Envelope bounds from Coulomb and oscillator tangents

(a) A particle in three dimensions has H = −∇² + V with V = ln r − 4/(r + 1) + 4√(r² + 1) (ħ²/2m = 1). E(n, ℓ) is the level with n radial nodes and angular momentum ℓ. Enclose E(1, 2), E(1, 5) and E(2, 1).
(b) As in (a), with V = ln r − 4/(r + 2) + 4√(r² + 4).
(c) As in (a), with V = ln r − 4/(r + 4) + 4√(r² + 16).

Bounds are rounded outwards (lower ones down, upper ones up). Percentage gaps come from the rounded numbers as printed.

(a) Here V′ = 1/r + 4/(r + 1)² + 4r/√(r² + 1), and
  (r²V′)′ = 4r²(2r² + 3)/(r² + 1)^(3/2) + 1 + 8r/(r + 1)³ ≥ 0
  (V′/r)′ = −4r/(r² + 1)^(3/2) − 2/r³ − 4(3r + 1)/(r²(r + 1)³) ≤ 0
So V is convex in −1/r and concave in r². It lies above each tangent A − Z/r, with levels A − Z²/(2n + 2ℓ + 2)², and below each tangent B + ω²r², with levels B + ω(4n + 2ℓ + 3).

E(1, 2). The best Coulomb contact solves r³V′ = 32, near r = 1.92. At r = 2, Z = r²V′ = 34/9 + 32√5/5 and A = V + rV′ = 5/9 + 36√5/5 + ln 2, so E ≥ 5/9 + 36√5/5 + ln 2 − (17/36 + 4√5/5)² > 12.2. For the oscillator r³V′ = 121/2 near 2.39. At r = 5/2, ω² = V′/(2r) = 178/1225 + 4√29/29 and B = V − rV′/2 = −201/98 + 33√29/29 + ln(5/2), so E ≤ −201/98 + 33√29/29 + ln(5/2) + 11√(178/1225 + 4√29/29) < 15.4.

E(1, 5). The best Coulomb contact solves r³V′ = 98, near r = 2.81. At r = 8/3, Z = r²V′ = 1736/363 + 2048√73/657 and A = V + rV′ = 85/121 + 548√73/219 + ln(8/3), so E ≥ 85/121 + 548√73/219 + ln(8/3) − (124/363 + 1024√73/4599)² > 18.0. For the oscillator r³V′ = 289/2 near 3.21. At r = 3, ω² = V′/(2r) = 7/72 + √10/5 and B = V − rV′/2 = −15/8 + 11√10/5 + ln 3, so E ≤ −15/8 + 11√10/5 + ln 3 + 17√(7/72 + √10/5) < 20.8.

E(2, 1). The best Coulomb contact solves r³V′ = 32, near r = 1.92. At r = 2, Z = r²V′ = 34/9 + 32√5/5 and A = V + rV′ = 5/9 + 36√5/5 + ln 2, so E ≥ 5/9 + 36√5/5 + ln 2 − (17/36 + 4√5/5)² > 12.2. For the oscillator r³V′ = 169/2 near 2.67. At r = 3, ω² = V′/(2r) = 7/72 + √10/5 and B = V − rV′/2 = −15/8 + 11√10/5 + ln 3, so E ≤ −15/8 + 11√10/5 + ln 3 + 13√(7/72 + √10/5) < 17.3.

The bounds, and their gap as a share of the state's kinetic energy, are
level | lower | upper | numerical (uncertified) | kinetic energy (uncertified) | gap
E(1, 2) | 12.2 | 15.4 | 14.58 | 5.08 | 63%
E(1, 5) | 18.0 | 20.8 | 20.00 | 6.79 | 41%
E(2, 1) | 12.2 | 17.3 | 16.10 | 5.57 | 92%

(b) Here V′ = 1/r + 4/(r + 2)² + 4r/√(r² + 4), and
  (r²V′)′ = 8r²(r² + 6)/(r² + 4)^(3/2) + 1 + 16r/(r + 2)³ ≥ 0
  (V′/r)′ = −4r/(r² + 4)^(3/2) − 2/r³ − 4(3r + 2)/(r²(r + 2)³) ≤ 0
So V is convex in −1/r and concave in r².

E(1, 2). The best Coulomb contact solves r³V′ = 32, near r = 2.07. At r = 2, Z = r²V′ = 3 + 8√2 and A = V + rV′ = 1/2 + 12√2 + ln 2, so E ≥ 1/2 + 12√2 + ln 2 − (3/8 + √2)² > 14.9. For the oscillator r³V′ = 121/2 near 2.53. At r = 5/2, ω² = V′/(2r) = 242/2025 + 4√41/41 and B = V − rV′/2 = −265/162 + 57√41/41 + ln(5/2), so E ≤ −265/162 + 57√41/41 + ln(5/2) + 11√(242/2025 + 4√41/41) < 17.7.

E(1, 5). The best Coulomb contact solves r³V′ = 98, near r = 2.95. At r = 3, Z = r²V′ = 111/25 + 108√13/13 and A = V + rV′ = 17/25 + 88√13/13 + ln 3, so E ≥ 17/25 + 88√13/13 + ln 3 − (111/350 + 54√13/91)² > 20.1. For the oscillator r³V′ = 289/2 near 3.34. At r = 7/2, ω² = V′/(2r) = 354/5929 + 4√65/65 and B = V − rV′/2 = −353/242 + 81√65/65 + ln(7/2), so E ≤ −353/242 + 81√65/65 + ln(7/2) + 17√(354/5929 + 4√65/65) < 22.6.

E(2, 1). The best Coulomb contact solves r³V′ = 32, near r = 2.07. At r = 2, Z = r²V′ = 3 + 8√2 and A = V + rV′ = 1/2 + 12√2 + ln 2, so E ≥ 1/2 + 12√2 + ln 2 − (3/8 + √2)² > 14.9. For the oscillator r³V′ = 169/2 near 2.81. At r = 3, ω² = V′/(2r) = 37/450 + 2√13/13 and B = V − rV′/2 = −77/50 + 34√13/13 + ln 3, so E ≤ −77/50 + 34√13/13 + ln 3 + 13√(37/450 + 2√13/13) < 19.4.

The bounds, and their gap as a share of the state's kinetic energy, are
level | lower | upper | numerical (uncertified) | kinetic energy (uncertified) | gap
E(1, 2) | 14.9 | 17.7 | 17.16 | 4.52 | 62%
E(1, 5) | 20.1 | 22.6 | 22.01 | 6.26 | 40%
E(2, 1) | 14.9 | 19.4 | 18.59 | 5.04 | 89%

(c) Here V′ = 1/r + 4/(r + 4)² + 4r/√(r² + 16), and
  (r²V′)′ = 8r²(r² + 24)/(r² + 16)^(3/2) + 1 + 32r/(r + 4)³ ≥ 0
  (V′/r)′ = −4r/(r² + 16)^(3/2) − 2/r³ − 4(3r + 4)/(r²(r + 4)³) ≤ 0
So V is convex in −1/r and concave in r².

E(1, 2). The best Coulomb contact solves r³V′ = 32, near r = 2.33. At r = 7/3, Z = r²V′ = 3115/1083 + 1372√193/1737 and A = V + rV′ = 217/361 + 968√193/579 + ln(7/3), so E ≥ 217/361 + 968√193/579 + ln(7/3) − (3115/8664 + 343√193/3474)² > 21.6. For the oscillator r³V′ = 121/2 near 2.81. At r = 3, ω² = V′/(2r) = 2069/4410 and B = V − rV′/2 = 7451/490 + ln 3, so E ≤ 7451/490 + ln 3 + 11√(2069/4410) < 23.9.

E(1, 5). The best Coulomb contact solves r³V′ = 98, near r = 3.23. At r = 10/3, Z = r²V′ = 1510/363 + 2000√61/549 and A = V + rV′ = 85/121 + 688√61/183 + ln(10/3), so E ≥ 85/121 + 688√61/183 + ln(10/3) − (755/2541 + 1000√61/3843)² > 25.8. For the oscillator r³V′ = 289/2 near 3.63. At r = 7/2, ω² = V′/(2r) = 562/11025 + 4√113/113 and B = V − rV′/2 = −521/450 + 177√113/113 + ln(7/2), so E ≤ −521/450 + 177√113/113 + ln(7/2) + 17√(562/11025 + 4√113/113) < 27.9.

E(2, 1). The best Coulomb contact solves r³V′ = 32, near r = 2.33. At r = 5/2, Z = r²V′ = 1045/338 + 125√89/89 and A = V + rV′ = 105/169 + 228√89/89 + ln(5/2), so E ≥ 105/169 + 228√89/89 + ln(5/2) − (1045/2704 + 125√89/712)² > 21.5. For the oscillator r³V′ = 169/2 near 3.09. At r = 3, ω² = V′/(2r) = 2069/4410 and B = V − rV′/2 = 7451/490 + ln 3, so E ≤ 7451/490 + ln 3 + 13√(2069/4410) < 25.3.

The bounds, and their gap as a share of the state's kinetic energy, are
level | lower | upper | numerical (uncertified) | kinetic energy (uncertified) | gap
E(1, 2) | 21.6 | 23.9 | 23.53 | 3.74 | 61%
E(1, 5) | 25.8 | 27.9 | 27.56 | 5.36 | 39%
E(2, 1) | 21.5 | 25.3 | 24.75 | 4.25 | 89%